Keeping one direction of a positive remainder for a quadratic-plus-quartic potential on the line

(a) A particle on the line has H = −d²/dx² + V with V = x⁴/4 − x²/2 (ħ²/2m = 1). E₀ is its lowest energy. Compare V with a solvable potential, then improve that bound by the Cauchy–Schwarz inequality.
(b) As in (a), with V = 2x⁴ − x²/2.
(c) As in (a), with V = 4x⁴ − x²/2.

Bounds are rounded outwards (lower ones down, upper ones up). Percentages come from the rounded numbers as printed.

(a) The ground state has no node, so work among even states. By symmetry all formulas are written for x > 0.

With the harmonic potential V₀ = x², H₀ has levels eₙ = 4n + 1. It has φ = e^(−x²/2) at energy e₀ = 1 and a gap Δ = 4 above it. The remainder P = V − V₀ + 9/4 is nonnegative,
  V − V₀ + 9/4 = x⁴/4 − 3x²/2 + 9/4 = (1/4)(x² − 3)² ≥ 0
and dropping it gives E₀ ≥ 1 − 9/4 = −5/4.

Keep instead P ≥ |Pφ⟩⟨Pφ|/⟨P⟩ and H₀ ≥ e₀ + Δ(1 − |φ⟩⟨φ|). Their sum exceeds e₀ by at least the lower eigenvalue δ of a 2 × 2 matrix on the span of φ and Pφ, with trace Δ + ⟨P²⟩/⟨P⟩ and determinant Δ⟨P⟩. Averaging over the normalized φ², ⟨xⁿ⁺²⟩/⟨xⁿ⟩ = (n + 1)/2, so ⟨x²⟩ = 1/2, ⟨x⁴⟩ = 3/4, ⟨x⁶⟩ = 15/8 and ⟨x⁸⟩ = 105/16. Then
  ⟨P⟩ = ⟨x⁴/4 − 3x²/2 + 9/4⟩ = 3/16 − 3/4 + 9/4 = 27/16
  ⟨P²⟩ = ⟨x⁸/16 − 3x⁶/4 + 27x⁴/8 − 27x²/4 + 81/16⟩ = 105/256 − 45/32 + 81/32 − 27/8 + 81/16 = 825/256
  trace = 4 + (825/256)/(27/16) = 851/144 and determinant = 27/4
so E₀ ≥ −5/4 + δ = −5/4 + 851/288 − √((851/288)² − 27/4) > 0.297. From above, φ itself gives E₀ ≤ −5/4 + 27/16 = 7/16 < 0.438.

Take ψ = (1 + x²/3)φ with φ = e^(−x²/2), so that ψ′/φ = −x³/3 − x/3. With the same moments,
  norm = ⟨x⁴/9 + 2x²/3 + 1⟩ = 1/12 + 1/3 + 1 = 17/12
  kinetic = ⟨x⁶/9 + 2x⁴/9 + x²/9⟩ = 5/24 + 1/6 + 1/18 = 31/72
  potential = ⟨x⁸/36 + x⁶/9 − x⁴/12 − x²/2⟩ = 35/192 + 5/24 − 1/16 − 1/4 = 5/64
and E₀ ≤ (31/72 + 5/64)/(17/12) = 293/816 < 0.360.

So 0.297 ≤ E₀ ≤ 0.360, a gap of 11% of the zero-point energy (0.588). Numerically (uncertified) E₀ ≈ 0.3380. On the same scale the lower bounds −1.250 and 0.297 miss it by 270% and 7.0%, and the upper bounds 0.438 and 0.360 by 17% and 3.7%. The projection recovers 97% of what dropping P lost.

(b) With the harmonic potential V₀ = 4x², H₀ has levels eₙ = 2(4n + 1). It has φ = e^(−x²) at energy e₀ = 2 and a gap Δ = 8 above it. The remainder P = V − V₀ + 81/32 is nonnegative,
  V − V₀ + 81/32 = 2x⁴ − 9x²/2 + 81/32 = 2(x² − 9/8)² ≥ 0
and dropping it gives E₀ ≥ 2 − 81/32 = −17/32.

Averaging over the normalized φ², ⟨xⁿ⁺²⟩/⟨xⁿ⟩ = (n + 1)/4, so ⟨x²⟩ = 1/4, ⟨x⁴⟩ = 3/16, ⟨x⁶⟩ = 15/64 and ⟨x⁸⟩ = 105/256. Then
  ⟨P⟩ = ⟨2x⁴ − 9x²/2 + 81/32⟩ = 3/8 − 9/8 + 81/32 = 57/32
  ⟨P²⟩ = ⟨4x⁸ − 18x⁶ + 243x⁴/8 − 729x²/32 + 6561/1024⟩ = 105/64 − 135/32 + 729/128 − 729/128 + 6561/1024 = 3921/1024
  trace = 8 + (3921/1024)/(57/32) = 6171/608 and determinant = 57/4
so E₀ ≥ −17/32 + δ = −17/32 + 6171/1216 − √((6171/1216)² − 57/4) > 1.151. From above, φ itself gives E₀ ≤ −17/32 + 57/32 = 5/4 = 1.25.

Take ψ = (1 + x²)φ with φ = e^(−3x²/2), so that ψ′/φ = −3x³ − x. Averaging over the normalized φ², ⟨xⁿ⁺²⟩/⟨xⁿ⟩ = (n + 1)/6, so ⟨x²⟩ = 1/6, ⟨x⁴⟩ = 1/12, ⟨x⁶⟩ = 5/72 and ⟨x⁸⟩ = 35/432. Then
  norm = ⟨x⁴ + 2x² + 1⟩ = 1/12 + 1/3 + 1 = 17/12
  kinetic = ⟨9x⁶ + 6x⁴ + x²⟩ = 5/8 + 1/2 + 1/6 = 31/24
  potential = ⟨2x⁸ + 7x⁶/2 + x⁴ − x²/2⟩ = 35/216 + 35/144 + 1/12 − 1/12 = 175/432
and E₀ ≤ (31/24 + 175/432)/(17/12) = 733/612 < 1.198.

So 1.151 ≤ E₀ ≤ 1.198, a gap of 3.9% of the zero-point energy (1.22). Numerically (uncertified) E₀ ≈ 1.1878. On the same scale the lower bounds −0.532 and 1.151 miss it by 141% and 3.0%, and the upper bounds 1.250 and 1.198 by 5.1% and 0.84%. The projection recovers 98% of what dropping P lost.

(c) With the harmonic potential V₀ = 25x²/4, H₀ has levels eₙ = (5/2)(4n + 1). It has φ = e^(−5x²/4) at energy e₀ = 5/2 and a gap Δ = 10 above it. The remainder P = V − V₀ + 23/8 is nonnegative,
  V − V₀ + 23/8 = 4x⁴ − 27x²/4 + 23/8 = 4(x² − 27/32)² + 7/256 ≥ 0
and dropping it gives E₀ ≥ 5/2 − 23/8 = −3/8.

Averaging over the normalized φ², ⟨xⁿ⁺²⟩/⟨xⁿ⟩ = (n + 1)/5, so ⟨x²⟩ = 1/5, ⟨x⁴⟩ = 3/25, ⟨x⁶⟩ = 3/25 and ⟨x⁸⟩ = 21/125. Then
  ⟨P⟩ = ⟨4x⁴ − 27x²/4 + 23/8⟩ = 12/25 − 27/20 + 23/8 = 401/200
  ⟨P²⟩ = ⟨16x⁸ − 54x⁶ + 1097x⁴/16 − 621x²/16 + 529/64⟩ = 336/125 − 162/25 + 3291/400 − 621/80 + 529/64 = 39509/8000
  trace = 10 + (39509/8000)/(401/200) = 199909/16040 and determinant = 401/20
so E₀ ≥ −3/8 + δ = −3/8 + 199909/32080 − √((199909/32080)² − 401/20) > 1.5226. From above, φ itself gives E₀ ≤ −3/8 + 401/200 = 163/100 = 1.63.

Take ψ = (1 + x²)φ with φ = e^(−7x²/4), so that ψ′/φ = −7x³/2 − 3x/2. Averaging over the normalized φ², ⟨xⁿ⁺²⟩/⟨xⁿ⟩ = (n + 1)/7, so ⟨x²⟩ = 1/7, ⟨x⁴⟩ = 3/49, ⟨x⁶⟩ = 15/343 and ⟨x⁸⟩ = 15/343. Then
  norm = ⟨x⁴ + 2x² + 1⟩ = 3/49 + 2/7 + 1 = 66/49
  kinetic = ⟨49x⁶/4 + 21x⁴/2 + 9x²/4⟩ = 15/28 + 9/14 + 9/28 = 3/2
  potential = ⟨4x⁸ + 15x⁶/2 + 3x⁴ − x²/2⟩ = 60/343 + 225/686 + 9/49 − 1/14 = 211/343
and E₀ ≤ (3/2 + 211/343)/(66/49) = 1451/924 < 1.5704.

So 1.5226 ≤ E₀ ≤ 1.5704, a gap of 3.0% of the zero-point energy (1.58). Numerically (uncertified) E₀ ≈ 1.56697. On the same scale the lower bounds −0.3750 and 1.5226 miss it by 123% and 2.8%, and the upper bounds 1.6300 and 1.5704 by 4.0% and 0.22%. The projection recovers 98% of what dropping P lost.